Making a bootstrap see the offset charge of a Cooper-pair box with Josephson energy −6 cos φ + 0.25 cos 3φ + 0.5 cos 4φ

An island has H = 4(n − g)² + V in units of e²/2C, with V = −6 cos φ + 0.25 cos 3φ + 0.5 cos 4φ and offset charge g = 0.3. The phase has period 2π, and n = −i d/dφ counts Cooper pairs, with no cut-off. Bound the ground energy E₀.

Bounds, including those on ε and the shift, are rounded outwards (lower ones down, upper ones up). Gaps and percentages come from the printed numbers.

The charging energy is 4n² − 2.4n + 0.36. With u = exp(iφ), n − g has the same commutators as n, so squares alone can't prove more than the ground energy at g = 0. But charges are integers, which makes P = n(n − 1) nonnegative.

The bound that ignores the offset is min ε, where ε is the local energy of any exp F at g = 0. Take
  F = 0.84 cos φ − 0.03 cos 3φ
  ∂F = −0.84 sin φ + 0.09 sin 3φ
  ε = −1.4274 − 2.64 cos φ + 1.7136 cos 2φ − 0.83 cos 3φ + 0.1976 cos 4φ + 0.0162 cos 6φ
A sum of squares proves ε ≥ −2.99, so E₀ ≥ −2.99. On the charge states −1, 0, 1, 2,
  H = [6.76, −3, 0, 0.125; −3, 0.36, −3, 0; 0, −3, 1.96, −3; 0.125, 0, −3, 11.56],
and the vector (0.31, 1, 0.73, 0.15) gives E₀ ≤ −2.767.

Level L imposes ⟨O†O⟩ ≥ 0 on products of up to L of V's exponentials, or up to L − 1 and one charge, and ⟨O†PO⟩ ≥ 0 on products of up to L − 1. The duals are checked exactly. The gap is the distance to the best upper bound, relative to the shift E₀(g) − E₀(0) ≈ 0.0322.

L | free moments | lower bound without P | with P | gap | seconds
1 | 13 | −3.252 | −3.252 | 14 | 0.01
2 | 38 | −2.822 | −2.804 | 0.47 | 0.06
3 | 62 | −2.821212572 | −2.788975104 | 3.7×10⁻⁷ | 0.3

A trial state with |n| ≤ 30 gives E₀ ≤ −2.788975092. At g = 0, the last bound without P and a similar trial state put E₀(0) in [−2.821212572, −2.821212547], so the shift lies in [0.032237443, 0.032237480]. At level 2 the heaviest term with P is about 0.87 O†PO, with O ≈ 1 − 0.2u − 0.3u⁻¹, rounded to tenths and without any smaller terms.

kept at level 3 (selected cases) | lower bound | part of the full gain
no P | −2.82122 | 0%
only ⟨P⟩ ≥ 0 | −2.82122 | 0%
⟨O†PO⟩ with up to one exponential | −2.80338 | 55.3%
everything | −2.78898 | 100%

The last optimum without P has ⟨n⟩ = g and ⟨n(n − 1)⟩ = 0.12, so ⟨P⟩ ≥ 0 by itself doesn't exclude it.

As the offset varies:

g | E₀, from level 3 and a trial state
0.1 | [−2.8165833, −2.8165831]
0.2 | [−2.8043454, −2.8043452]
0.4 | [−2.7763364, −2.7763363]
0.5 | [−2.7714591, −2.7714590]